Weighted Anderson clusters for the spin-½ Heisenberg ladder with staggered dimerization

Each cell n ∈ ℤ has spins aₙ and bₙ of length ½ (ħ = 1), and

H = Σₙ [bₙ·aₙ₊₁ + 0.25 aₙ·bₙ₊₁ + 2 aₙ·bₙ].

Bound the ground-state energy per cell, e, by sharing each coupling among its copies in a finite cluster, equally and then optimally.

Gaps and percentage ranges come from the printed, rounded bounds, and the ranges are rounded outwards (lower ends down, upper ends up).

If the translates of K add up to H, then e is at least K's lowest level. All bounds are verified and rounded outwards. On the consecutive sites a₁, b₁, a₂, b₂ (written a₁…b₂), equal shares give

K = b₁·a₂ + (1/4) a₁·b₂ + a₁·b₁ + a₂·b₂.

For total spin 0, with a₁ + b₁ of length 0 or 1, the matrix is [[−3/2, 5√3/16], [5√3/16, −1/8]]. The sectors of K begin at −1.6875 for total spin 0 (2 multiplets), −0.9375 for 1 (3) and 0.8125 for 2 (1). So e ≥ −1.6875.

On a₁…a₃, equal shares give

K = (1/2) (b₁·a₂ + b₂·a₃) + (1/4) a₁·b₂ + a₁·b₁ + a₂·b₂.

The sectors of K begin at −1.622 for total spin ½ (5 multiplets), −0.659 for 3/2 (4) and 0.8125 for 5/2 (1). So e ≥ −1.622.

The lowest multiplet has ⟨b₁·a₂⟩ = −0.19 and ⟨b₂·a₃⟩ = −0.26; ⟨a₁·b₁⟩ = −0.71 and ⟨a₂·b₂⟩ = −0.65. To first order, moving part of a positive coupling to a copy with a higher mean raises the level. Optimizing and rounding gives

K = 0.5 b₁·a₂ + 0.5 b₂·a₃ + 0.25 a₁·b₂ + 0.25 a₁·b₁ + 1.75 a₂·b₂.

The sectors of K begin at −1.603 for total spin ½, −1.293 for 3/2 and 0.8125 for 5/2. So e ≥ −1.603. This cluster's −1.602 in the table below uses the shares before rounding.

Matrix-product states of bond dimension χ give e ≤ −1.528 (χ = 2), −1.58418 (χ = 4) and −1.58456 (χ = 8 to 48). For 13 of the 21 clusters tried, picked by their results, the table has the lower bound with equal shares, that level's total spin, and the bound with optimized shares. A gap is the distance to −1.58456 as a fraction of |e| ≈ 1.58456.

cluster | spins | states | equal shares | total spin | gap | optimized | gap | time
a₁…b₂ | 4 | 16 | −1.6875 | 0 | 6.5% | −1.6875 | 6.5% | 0.01 s
a₁…a₃ | 5 | 32 | −1.622 | ½ | 2.4% | −1.602 | 1.1% | 0.02 s
b₁…a₄ | 6 | 64 | −1.603 | 0 | 1.2% | −1.602 | 1.1% | 0.02 s
a₁…a₄ | 7 | 128 | −1.609 | ½ | 1.5% | −1.5884 | 0.24% | 0.04 s
a₁…b₄ | 8 | 256 | −1.618 | 0 | 2.1% | −1.5883 | 0.24% | 0.1 s
a₁…a₅ | 9 | 512 | −1.603 | ½ | 1.2% | −1.58556 | 0.063% | 0.1 s
b₁…a₆ | 10 | 1024 | −1.5893 | 0 | 0.30% | −1.58554 | 0.062% | 0.3 s
a₁…a₆ | 11 | 2048 | −1.600 | ½ | 0.97% | −1.58490 | 0.021% | 0.4 s
b₁…b₆ | 11 | 2048 | −1.600 | ½ | 0.97% | −1.58490 | 0.021% | 0.4 s
b₁…a₇ | 12 | 4096 | −1.5886 | 0 | 0.25% | −1.58487 | 0.020% | 1 s
a₁…a₇ | 13 | 8192 | −1.597 | ½ | 0.79% | −1.58471 | 0.0095% | 2 s
a₁…b₇ | 14 | 16384 | −1.601 | 0 | 1.0% | −1.58471 | 0.0095% | 9 s
b₁…a₈ | 14 | 16384 | −1.5883 | 0 | 0.24% | −1.58469 | 0.0082% | 6 s

So −1.58469 ≤ e ≤ −1.58456. The lower bound comes from the row b₁…a₈, by a separate certificate that is not printed. Optimized, a₁…a₅ already beats the −1.5883 of 14 spins with equal shares. On b₁…b₆ optimizing gains 0.01510. With the rest kept equal, reweighting bₙ·aₙ₊₁ alone recovers 24% of the unrounded gain; aₙ·bₙ₊₁ alone, 0.2%; aₙ·bₙ alone, 73% (separate gains need not add up).

On b₁…a₈, the rounded shares below, listed from left to right, prove e ≥ −1.58479. This cluster's −1.58469 in the table above uses the shares before rounding. At the optimum, some state of the lowest level gives all copies of a term one mean. The means are uncertified.

term | copies' means at equal shares | new shares | common mean at the optimum | trial state
bₙ·aₙ₊₁ | −0.22, −0.14, −0.13, −0.13, −0.13, −0.14, −0.22 | 0.04, 0.12, 0.22, 0.24, 0.22, 0.12, 0.04 | −0.146 | −0.146
aₙ·bₙ₊₁ | −0.12, −0.13, −0.13, −0.13, −0.12 | 0.03, 0.06, 0.07, 0.06, 0.03 | −0.137 | −0.137
aₙ·bₙ | −0.68, −0.71, −0.71, −0.71, −0.71, −0.68 | 0.13, 0.35, 0.52, 0.52, 0.35, 0.13 | −0.702 | −0.702

The classical energy is −0.8125, so fluctuations deepen it by 95.0 to 95.1%. Linear spin-wave theory gives −1.3674, above [−1.58469, −1.58456].

With coupling J on aₙ·bₙ, the cluster a₁…a₃ has these rounded best shares. The upper bounds use χ ≤ 16.

J | equal-share bound | shares of bₙ·aₙ₊₁ | aₙ·bₙ | e ≥ | e ≤
0.5 | −0.835 | 0.3, 0.7 | 0.1, 0.4 | −0.824 | −0.789
1 | −1.017 | 0.5, 0.5 | 0.25, 0.75 | −0.998 | −0.937
3 | −2.327 | 0.5, 0.5 | 0.25, 2.75 | −2.31221 | −2.3039
4 | −3.056 | 0.4, 0.6 | 0.3, 3.7 | −3.0431 | −3.0395